The mixture A₄B in a one-dimensional trap, with contact forces

Four bosons A of mass 4 and one particle B of mass 3 move in ℝ, each with p²/2m + ½mx² (ħ = ω = 1). A pair at distance r has V = δ(r) for AA and V = −2δ(r) for AB. E is the ground-state energy.

Bounds, including those on the pairs' levels, are rounded outwards (lower ones down, upper ones up). The gap and percentages come from the printed numbers.

The total mass is 16 + 3 = 19. Post's identity makes H − 1/2 a sum of pair terms ½wp² + ½kr² + V, with k = mm′/19 and w = (m + m′)²/(19mm′). For gδ(r) the lowest level is η√(wk), where 2Γ(¾ − η/2)/Γ(¼ − η/2) = −γ and γ = g/(w³k)^¼.
pair | number | k | w | √(wk) | γ | η | level ≥
AA | 6 | 16/19 | 4/19 | 0.42105 | 3.35876 | 1.21526 | 0.5116
AB | 4 | 12/19 | 49/228 | 0.3684211 | −7.107668425 | −25.2545300 | −9.3044
So E ≥ 0.5 + 6 × 0.5116 − 4 × 9.3044 = −33.6480.

The internal kinetic energy of A₄ can be reshared, since any normalized mix of pᵢ − P/N, pⱼ − P′/N′ and two species' relative momentum is conjugate to r, with P and P′ their total momenta. A share s from N bosons of total mass M gives like pairs w = 4s/M, and n unlike pairs √w = Σ√(s(N − 1)²/Mn) + √((M + M′)²/19MM′n). A gives 0.04 (was 16/19) to AA and 0.96 (was 3/19) to AB (10 ms to optimize).
pair | w, rounded down | √(wk) | γ | η | level ≥
AA | 0.04 × 1/4 ≥ 0.010000 | 0.09177 | 33.01 | 1.4662 | 0.1345
AB | [√(0.96 × 9/64) + √(19/192)]² ≥ 0.46512 | 0.541996 | −3.9833579 | −7.917920 | −4.2915
Now E ≥ 0.5 + 6 × 0.1345 − 4 × 4.2915 = −15.8590.

From above take exp(−½Σar²), with a = 0.44 for AA and 4.4 for AB. A pair has ⟨r²⟩ = (1/2)R and ⟨δ⟩ = 1/√(πR), where R is its resistance in a network of conductances a. Modes within A have stiffness 4 × 0.44 + 1 × 4.4 = 6.16. Energies are rounded up.
pair | R | (1/4)a(1/m + 1/m′) | (1/4)kR | ⟨V⟩ | all such pairs
AA | 2/6.16 ≈ 0.3247 | 0.0550 | 0.0684 | 0.9902 | 6.6816
AB | (3/4)/6.16 + 1/17.60 ≈ 0.17857 | 0.6417 | 0.0282 | −2.6702 | −8.0012
With the centre of mass, E ≤ −0.8196.

So −15.8590 ≤ E ≤ −0.8196. The gap 15.0394 is 91% of the trial state's Σ|⟨V⟩| = 16.6, and resharing closed 54% of Post's. Gaussians of the unrounded widths overshoot the reshared levels by totals of 5.5908 for AA and 9.2027 for AB, leaving 0.2459 for the trial state's extra kinetic energy and rounding. Attraction wins, as E is below the free 2.5. Without the trap this state has internal energy −1.842 or less, so some of the atoms bind by themselves.

Changing only AB gives:
V for AB | A's share to AB | Post | reshared | upper
2δ(r) | 0.22 | 5.560 | 5.573 | 9.879
−δ(r) | 0.76 | −5.708 | −2.405 | 3.345
−4δ(r) | 0.997 | −145.327 | −66.673 | −20.415